Ground-state energy in 4 dimensions of matter with the softened repulsion 1/(r² + 2)⁴

Identical classical particles lie in 4 dimensions at mean density 1, with the pair energy v(r) = 1/(r² + 2)⁴. Bound e₀, the infimum of the energy per particle e over all periodic configurations, with any cell and any number of particles in it.

Bounds are rounded outwards (lower ones down, upper ones up). Gaps come from the printed bounds, and shares of the slack are rounded so that they add up.

The potential is a mixture of Gaussians, v = ∫ exp(−τr²) dμ with dμ = τ³ exp(−2τ) dτ/Γ(4). Each is positive and has a positive transform, so it contributes at least the larger of 0 and [(π/τ)² − 1]/2. So split v at τ = π into the narrow part s and the wide part w, with ŵ(k) = ∫₀^π (π/τ)² exp(−π²k²/τ) dμ. Poisson summation gives
e = b + ½ Σ n s(r) + ½ Σ m ŵ(k),
where n is the mean number of partners at distance r, m ≥ 0 is the Bragg intensity at |k| > 0 (1 for each reciprocal vector of a lattice), and transforms use exp(−2πik·x). Both sums are nonnegative, as in Onsager's argument, so e₀ ≥ b = [ŵ(0) − w(0)]/2 ≈ (0.40564036 − 0.05452087)/2, which rounds down to 0.17555974.

Crystals, with both sums taken over all shells and their tails bounded:
crystal | first two r (n) | ½ Σ n s | first two k (m) | ½ Σ m ŵ | e, at most
D₄ | 1.189 (24), 1.682 (24) | 0.0005375 | 1.189 (24), 1.682 (24) | 0.0015875 | 0.1776848
A₄* | 1.094 (10), 1.34 (20) | 0.0006000 | 1.156 (20), 1.636 (30) | 0.0018175 | 0.1779773
A₄ | 1.156 (20), 1.636 (30) | 0.0005913 | 1.094 (10), 1.34 (20) | 0.0019176 | 0.1780687
ℤ⁴ | 1 (8), 1.414 (24) | 0.0008469 | 1 (8), 1.414 (24) | 0.0031916 | 0.1795983

The sums can't both be small. For any radial Schwartz function g, Σ n g(r) − Σ m ĝ(k) = ĝ(0) − g(0), so g ≤ s and ĝ ≥ −ŵ give Cohn and Kumar's bound e₀ ≥ b + [ĝ(0) − g(0)]/2. One shell, the same in r and k, satisfies this identity for every cubic in x = πr² times e⁻ˣ if x² − 6x + 6 = 0 and n = m = eˣ/(x − 1). The larger root is x = 4.732, so r = 1.2273 and n = 30.42. A cubic can thus gain at most (30.42/2)(3.215×10⁻⁵ + 9.086×10⁻⁵), which rounds up to 0.00188. With x = πr² and y = πk², the transform takes x, x², x³ times e⁻ˣ to 2 − y, 6 − 6y + y², 24 − 36y + 12y² − y³ times e⁻ʸ. So
g = (−0.006708 + (3.846×10⁻⁵)x + 0.001458x² − 0.0002123x³) e⁻ˣ has
ĝ = (−0.00297828 − 0.00114366y − 0.0010896y² + 0.0002123y³) e⁻ʸ.
Interval arithmetic proves both inequalities for this pair, which gains 0.00186486: e₀ ≥ 0.17742.

Optimized polynomials, verified in the same way. Gaps are relative to the correlation energy, 0.02794, by which the upper bound undercuts the 0.20562 of uncorrelated particles. The shells (uncertified) are the first with a weight over 0.001 in the relaxed optimum, the cheapest n, m ≥ 0 that obey Poisson's formula to that degree. No configuration need have them.
degree | r (n) | k (m) | lower bound | gap | seconds
3 | 1.227 (30.4) | 1.227 (30.4) | 0.177430 | 0.91% | 0.07
7 | 1.207 (26.9), 1.938 (101) | 1.207 (26.9), 1.938 (101) | 0.177574 | 0.40% | 0.1
11 | 1.204 (26.5), 1.904 (83.1) | 1.205 (26.5), 1.904 (83.1) | 0.1775877 | 0.35% | 0.1
19 | 1.204 (26.4), 1.891 (76.1) | 1.204 (26.4), 1.891 (76.1) | 0.1775919 | 0.33% | 0.2
31 | 1.204 (26.4), 1.89 (75.7) | 1.204 (26.4), 1.89 (75.7) | 0.1775921 | 0.33% | 0.2
So 0.1775921 ≤ e₀ ≤ 0.1776848.

On the D₄ crystal, the slack n (s − g)/2 or m (ŵ + ĝ)/2 of the last g is shared as 3.7% at r = 1.189, 36.1% at r = 1.682, 6.5% at r = 2.06, 5.6% at k = 1.189, 40.5% at k = 1.682, 6.8% at k = 2.06 and 0.8% farther out.

With the g of degree 31, Σ n (s − g) is at most twice the gap of 9.27×10⁻⁵ in any configuration at least as good as the best crystal here. For r ≤ 0.95, s − g ≥ 0.00025, so a particle averages at most 0.75 partners there, where an ideal gas has 4.0.